Lowest level of a polyomino of 14 squares with hard, free and attractive walls

· · · A · · ·
· B · C D · E
F G H I J K L
M · · · N · ·

In the union of these 14 unit squares, a particle has the energy ∫|∇ψ|² + ∮αψ², so that ∂ψ/∂n + αψ = 0 on the boundary. Here α = −0.5 along the top of K; α = 0 (free, or Neumann) along the left of FM and the right of M; and α = ∞ (hard, ψ = 0) on every other wall. Bound the lowest eigenvalue λ, in the continuum, and decide its sign. How does λ respond to a change of one wall?

Bounds are rounded outwards (lower ones down, upper ones up). Gaps come from the printed numbers.

Along a straight run of squares, the energy per unit probability is at least the lowest level of an interval with the same length and end coefficients.

direction | runs | length | α at the ends | level ≥
along x | A, B, E, N | 1 | ∞, ∞ | 9.869
along x | CD | 2 | ∞, ∞ | 2.467
along x | FGHIJKL | 7 | 0, ∞ | 0.050
along x | M | 1 | 0, 0 | 0
along y | ACI, DJN | 3 | ∞, ∞ | 1.096
along y | BG, EL, FM | 2 | ∞, ∞ | 2.467
along y | H | 1 | ∞, ∞ | 9.869
along y | K | 1 | −0.5, ∞ | 1.358

No square's two runs are cheaper than I's, so slicing gives λ ≥ 1.146.

From above, try a piecewise bilinear ψ with these corner values:

 ·  ·  ·  0  0  ·  ·  ·
 ·  0  0  0  0  0  0  0
 0  0  0  0  0  0  0  0
10  0  0  0  0  0  0  0
 0  0  ·  ·  0  0  ·  ·

Summed over A to N, ∫|∇ψ|² = (0 + 0 + 0 + 0 + 0 + 400 + 0 + 0 + 0 + 0 + 0 + 0 + 400 + 0)/6 = 400/3 and ∫ψ² = (0 + 0 + 0 + 0 + 0 + 400 + 0 + 0 + 0 + 0 + 0 + 0 + 400 + 0)/36 = 200/9. The integral of ψ² is 0 where α = −0.5. So λ ≤ 6.

Hersch's method gives each shared edge its own number p, and adds p∫ψ² over that edge to the energy on one side and −p∫ψ² on the other, which changes nothing in total. Each square then separates into intervals with these Robin coefficients at their ends (α at walls), and λ is at least the lowest square's level. The table gives each interval's two coefficients and its ground state, with rounded constants and coordinates measured within the square, and adds up the exact levels, each rounded down.

square | x ends: ground state | y ends: ground state | level ≥
A | (∞, ∞): sin(πx) | (−2.6, ∞): sinh(2.57(1−y)) | 9.869 − 6.604 = 3.265
B | (∞, ∞): sin(πx) | (−2.6, ∞): sinh(2.57(1−y)) | 9.869 − 6.604 = 3.265
C | (∞, −0.2): sin(1.43x) | (−0.3, 2.6): sin(0.916(1−y) + 0.34) | 2.050 + 0.838 = 2.888
D | (0.2, ∞): sin(1.69(1−x)) | (−1, ∞): (1−y) | 2.851
E | (∞, ∞): sin(πx) | (−2.6, ∞): sinh(2.57(1−y)) | 9.869 − 6.604 = 3.265
F | (0, 1): cos(0.860x) | (−0.2, ∞): sin(1.43(1−y)) | 0.740 + 2.050 = 2.790
G | (−1, −1.3): cosh(1.69x − 0.68) | (∞, 2.6): sin(2.40y) | −2.868 + 5.744 = 2.876
H | (1.3, −2.6): cosh(2.61x + 0.55) | (∞, ∞): sin(πy) | −6.810 + 9.869 = 3.059
I | (2.6, −0.8): sinh(0.419x + 0.16) | (∞, 0.3): sin(1.74y) | −0.176 + 3.032 = 2.856
J | (0.8, −0.3): sin(0.472x + 0.53) | (2.6, 1): sin(1.59y + 0.55) | 0.222 + 2.514 = 2.736
K | (0.3, 1.8): cos(1.22x − 0.24) | (∞, −0.5): sin(1.17y) | 1.482 + 1.358 = 2.840
L | (−1.8, ∞): sinh(1.68(1−x)) | (∞, 2.6): sin(2.40y) | −2.819 + 5.744 = 2.925
M | (0, 0): 1 | (∞, 0.2): sin(1.69y) | 2.851
N | (∞, ∞): sin(πx) | (∞, −2.6): sinh(2.57y) | 9.869 − 6.604 = 3.265

Hence λ ≥ 2.736, set by J. Subdividing tightens this. Each row below uses the optimal p on its grid for the lower bound, and Rayleigh–Ritz with piecewise biquadratic functions for the upper one. The best trial state's kinetic energy is 3.52. Graded parts grow as 1:3:5:… from both ends.

parts per side | numbers p | functions | lower | upper | gap/kinetic energy | time
1 | 14 | 34 | 2.829 | 3.913 | 31% | 5 ms
2 equal | 84 | 182 | 3.094 | 3.741 | 18% | 10 ms
4 graded | 392 | 814 | 3.310 | 3.597 | 8.2% | 40 ms
8 graded | 1680 | 3422 | 3.417 | 3.543 | 3.6% | 0.1 s
16 graded | 6944 | 14014 | 3.468 | 3.522 | 1.5% | 0.6 s

The attraction is too weak to pull λ below zero, which slicing is the first to prove.

With a single wall changed, the same two methods give these enclosures of λ, for seven of the 22 walls.

wall | α | lower | upper
top of K | −0.5 → 0 | 3.452 | 3.528
right of M | 0 → ∞ | 3.656 | 3.742
left of FM | 0 → ∞ | 3.656 | 3.742
top of D | ∞ → 0 | 3.325 | 3.413
right of N | ∞ → 0 | 3.451 | 3.528
left of E | ∞ → 0 | 3.419 | 3.495
bottom of GHI | ∞ → 0 | 2.232 | 2.253